Spin conditions in density-matrix bounds: BSi⁻, (6e, 6o)

The bond length is set to 1.86 Å. H is the Coulomb Hamiltonian of 6 electrons in the 6 natural orbitals of a CASSCF/def2-TZVP solution, averaged equally over ³B₂ and ¹A₁, with 7 inner orbitals (5 a₁, 1 b₁, 1 b₂) kept full. This finite model is defined by its integrals in double precision, and its lower bounds say nothing about the continuum.

Orbitals (C2v labels; main atomic weights):
1 (b₁): π; Si 3p 57%, B 2p 42%
2 (a₁): mixed σ; Si 3p 35%, B 2s 32%, Si 3s 27%
3 (b₂): π; Si 3p 55%, B 2p 44%
4 (a₁): σ; B 2p 56%, Si 3p 24%
5 (b₁): π*; B 2p 56%, Si 3p 42%
6 (b₂): π*; B 2p 54%, Si 3p 43%

The determinant Φ with occupations |221100⟩ and unpaired spins up lies at −313.4592 hartree. E is H's lowest triplet eigenvalue, in millihartree (mEh) from there, and −E will be called the correlation energy. How much does each way of imposing the spin tighten the lower bound, and can the bounds order the triplet and the singlet of this H?

Energy bounds are rounded outwards (lower ones down, upper ones up). The gaps and percentages that follow come from the printed numbers.

⟨H⟩ is linear in the one- and two-electron density matrices (the moments), so its minimum under conditions that every state obeys is a lower bound, here certified in interval arithmetic. The minimizing moments are called the optimum. With annihilators a, occupations n = a†a and their total N, ⟨B†B⟩ ≥ 0 for any linear combination B of monomials aa (D), a†a† (Q) or a†a (G). For aaa (T1) or a†aa (T2), the three-electron terms cancel in ⟨B†B + BB†⟩ ≥ 0. T2′ is ⟨B†B + CC†⟩ ≥ 0, where C is of type a†aa and B adds single annihilators to it.

Full CI (48 ³B₂ functions) gives a state Ψ with the leading weights |221100⟩ 0.881, |021120⟩ 0.025, |120111⟩ 0.017, |111210⟩ 0.015, |211200⟩ 0.014, |210201⟩ 0.014 and occupations 1.899, 1.919, 0.974, 1.039, 0.111, 0.058. Another triplet lies only about 1.7 mEh higher, so an optimum may resemble a mixture of states more than Ψ. Ψ proves E ≤ −60.204 and is numerically exact, so a lower bound's gap to that is its own slack. The lowest singlet (¹A₁, led by |222000⟩ 0.774, |211101⟩ 0.033) is at most −56.419, the lowest quintet (⁵B₂, led by |121110⟩ 0.917, |111210⟩ 0.048) is at most 29.9 and the lowest septet (⁷A₁, led by |111111⟩ 1.00) is at most 137.2.

With only ⟨X(N − 6)⟩ = 0, for X = 1 or a†a, every spin is admitted. ⟨X(S_z − 1)⟩ = 0 admits every S ≥ 1. ⟨S²⟩ = 2 on spin-averaged moments admits mixtures, such as 2/3 singlet and 1/3 quintet (2/3×0 + 1/3×6 = 2). Those trial states give 2/3×(−56.419) + 1/3×29.9 ≈ −27.6, which is above E, so this mixture does no harm. One can also fix ⟨S²⟩ together with any S_z of the triplet. In the top component, S_z = 1, which is Ψ's and has 4 ↑ and 2 ↓ electrons, ⟨S₋S₊⟩ = 2 − 1×2 = 0, so ⟨XS₊⟩ = 0 as well.

Lower bounds on E, with gaps over the correlation energy:
imposed | moments | DQG | DQG+T1 | DQG+T1+T2′ | seconds | ⟨S²⟩ at DQG
no spin | 120 | −93.5 (55%) | −77.96 (29%) | −65.91 (9.5%) | 0.1/0.1/0.5 | 1.70
S², averaged | 120 | −92.8 (54%) | −75.53 (25%) | −65.91 (9.5%) | 0.08/0.1/0.5 | 2.00
S_z = 1 alone | 276 | −72.10 (20%) | −64.78 (7.6%) | −61.799 (2.6%) | 0.2/0.3/1.4 | 2.22
S², S_z = 0 | 276 | −91.8 (52%) | −74.51 (24%) | −65.55 (8.9%) | 0.2/0.3/1.2 | 2.00
S², S_z = 1, S₊ | 276 | −70.78 (18%) | −64.63 (7.4%) | −61.441 (2.1%) | 0.2/0.3/1.3 | 2.00

The top component closes 68% of the averaged DQG gap.

With S_z = 1 alone, the DQG optimum breaks ⟨XS₊⟩ = 0 for X = a†₁↓a₁↑.
term of XS₊ | Ψ | that optimum
n₁↓ − n₁↑n₁↓ | 0.016 | 0.036
a†₁↓a†₂↑a₂↓a₁↑ | −0.006 | 0.001
a†₁↓a†₃↑a₃↓a₁↑ | −0.001 | 0.025
a†₁↓a†₄↑a₄↓a₁↑ | −0.002 | 0.014
a†₁↓a†₅↑a₅↓a₁↑ | −0.010 | −0.002
a†₁↓a†₆↑a₆↓a₁↑ | 0.002 | 0.005
sum | −0.001 (0 before rounding) | 0.079

Even in the top component, the DQG optimum violates T1, for example on orbitals 2 [mixed σ], 3 [π], 4 [σ] and 6 [π*]. Take B₁ = a₄↑a₃↑a₂↓ and B₂ = a₆↑a₃↓a₃↑ (braces are anticommutators).
rounded mean of | Ψ | DQG
{B₁†, B₁} = n₂↓n₃↑n₄↑ + (1−n₂↓)(1−n₃↑)(1−n₄↑) = 1 − n₂↓ − n₃↑ − n₄↑ + n₂↓n₃↑ + n₂↓n₄↑ + n₃↑n₄↑ | 0.912 | 0.895
{B₂†, B₂} = n₃↑n₃↓n₆↑ + (1−n₃↑)(1−n₃↓)(1−n₆↑) | 0.009 | −0.004
{B₁†, B₂} = −[n₃↑ + (1−n₃↑)]a†₂↓a†₄↑a₆↑a₃↓ = −a†₂↓a†₄↑a₆↑a₃↓ | 0.083 | 0.096
The last column's −0.004 for B₂ is already impossible, and the cross term makes it worse. For B = B₁ − 6B₂, ⟨B†B + BB†⟩ = 0.895 − 36×0.004 − 12×0.096 = −0.401, against 0.240 in Ψ. Alone, this 2×2 block gives E ≥ −70.67, closing 1.0% of the gap.

There too, the DQG optimum violates T2, for example on orbitals 1, 3 [π] and 5, 6 [π*]. Take B₁ = a†₃↑a₁↓a₁↑ and B₂ = a†₆↑a₅↑a₁↓.
rounded mean of | Ψ | DQG
{B₁†, B₁} = n₁↑n₁↓(1−n₃↑) + (1−n₁↑)(1−n₁↓)n₃↑ = n₃↑ + n₁↑n₁↓ − n₁↑n₃↑ − n₁↓n₃↑ | 0.042 | 0.047
{B₂†, B₂} = n₁↓n₅↑(1−n₆↑) + (1−n₁↓)(1−n₅↑)n₆↑ | 0.029 | 0.007
{B₁†, B₂} = −[n₁↓ + (1−n₁↓)]a†₁↑a†₆↑a₅↑a₃↑ = −a†₁↑a†₆↑a₅↑a₃↑ | −0.030 | −0.038
In the last column the cross term's size exceeds the Cauchy–Schwarz limit √(0.047×0.007) = 0.018. For B = B₁ + B₂, ⟨B†B + BB†⟩ = 0.047 + 0.007 − 2×0.038 = −0.022, against 0.011 in Ψ. Alone, this 2×2 block gives E ≥ −70.59, closing 1.8% of the gap.

With averaged moments, the DQG optimum violates T1, for example on orbitals 1 [π] and 5 [π*]. For B = a₅↑a₁↓a₁↑, {B†, B} = n₁↑n₁↓n₅↑ + (1−n₁↑)(1−n₁↓)(1−n₅↑) = 1 − n₁↑ − n₁↓ − n₅↑ + n₁↑n₁↓ + n₁↑n₅↑ + n₁↓n₅↑ has the mean 0.005 in the averaged Ψ, but −0.035 in that optimum.

The singlet is bounded with averaged moments and ⟨S²⟩ = 0. With the top component's bounds and the two trial energies, that encloses its height above the triplet.
conditions | singlet ≥ | at least | at most
DQG | −76.6 | −76.6 − (−60.204) = −16.396 | −56.419 − (−70.78) = 14.361
DQG+T1 | −66.62 | −66.62 − (−60.204) = −6.416 | −56.419 − (−64.63) = 8.211
DQG+T1+T2′ | −58.309 | −58.309 − (−60.204) = 1.895 | −56.419 − (−61.441) = 5.022
DQG+T1+T2′ proves that the triplet is the lower of the two in these orbitals, and the last rung pins the splitting to a width of 3.127, or 83% of the trial energies' difference.